Ground state of 5 particles with the Yukawa repulsion exp(−2r)/r on a hemisphere

5 identical classical particles lie on the part z ≥ 0 of the sphere ρ² + z² = 1 (ρ is the distance from the z axis). Each of the 10 pairs adds v = exp(−2r)/r, with r the straight-line distance. Enclose the lowest energy E₀ over all configurations.

Bounds, including the cost of any other n, are rounded outwards (lower ones down, upper ones up). Gaps come from the printed bounds.

The tangent in r² at r = 1.58 gives v ≥ 0.082703 − 0.022373r² (rounded outwards). All points lie in a ball of squared radius 1, so Σ_pairs r² ≤ 25, and E₀ ≥ 0.2677. A regular 5-gon at ρ = 1 has the distances 1.176, 1.902. Unrounded, they give v = 0.0810, 0.0117, so E₀ ≤ 0.464.

The best of 600 numerical descents (point group C4v), with its particles grouped by place on the meridian, and with distances and energies from the unrounded positions:
particles | ρ | z | azimuths φ (°) | nearest r | Σv within
1 | 0 | 1 | – | 1.414 | 0
4 | 1 | 0 | 0 90 180 270 | 1.414 | 0.18549194
Pairs between rows add 0.16717630. The total, verified and rounded up, gives E₀ ≤ 0.3526683.

Let K(x, x′) = Σ_m K_m(s, s′) cos m(φ − φ′), s being the place on the meridian. If each K_m is a positive semidefinite form in a few functions of s, then Σ_ij K, with i = j included, is a sum of squares. Subtracting it and sharing the one-body terms among the pairs gives E₀ ≥ 10 min [v − 2K(x, x′) + W(x) + W(x′)] with W = −K(x, x)/4. With functions adapted to the trial configuration above, a semidefinite program picks K at sampled positions, and the minimum is then bounded rigorously on small cells that cover all positions. Its dual, the relaxed optimum, is a pair distribution that no configuration need have. The table gives its (uncertified) particle count and mean z in zones cut midway between the rows above, omitting zones with under 0.01 and merging neighbours whose means nearly coincide. Gaps are relative to 5a|v′(a)| = 0.807, with a = 1.41 the median nearest distance.
functions for m = 0, 1, … | relaxed optimum | lower bound | gap | seconds
2 1 | 5 at ≈0 | 0.2676 | 11% | 4.9
3 2 1 | 1 at 1, 4 at ≈0 | 0.3526566 | 0.0014% | 6.7

A harmonic costs nothing on a thin ring where its own sum vanishes. On the trial's largest row, the unrounded angles give Σ_ij cos m(φ − φ′) = 0 for m = 1 to 2. Most of the best kernel's gap of 1.17×10⁻⁵ is lost in passing from sampled positions to whole cells.

The number n of particles with z > cos(π/4) ≈ 0.707 is 1 in the trial and 1 in the best kernel's relaxed optimum. Once n is fixed, pairs with two, one or no particles there can have separate minima. For n = 1 a new kernel gives 4 × 0.0419860167 + 6 × 0.0307858126 ≥ 0.3526589. One more kernel is made for n = 0 and one for n = 2 to 5 together (20 s in all), and each n takes the best bound from any kernel, the earlier ones included:
n | E, at least
0 | 0.3899151
1 | 0.3526589
2 | 0.4050394
3 | 0.4745893
4 to 5 | 0.5502058
Every ground state thus has n = 1, and any other n costs at least 0.037 more. In all, 0.3526589 ≤ E₀ ≤ 0.3526683, a gap of 0.0012% against the tangent's 11%.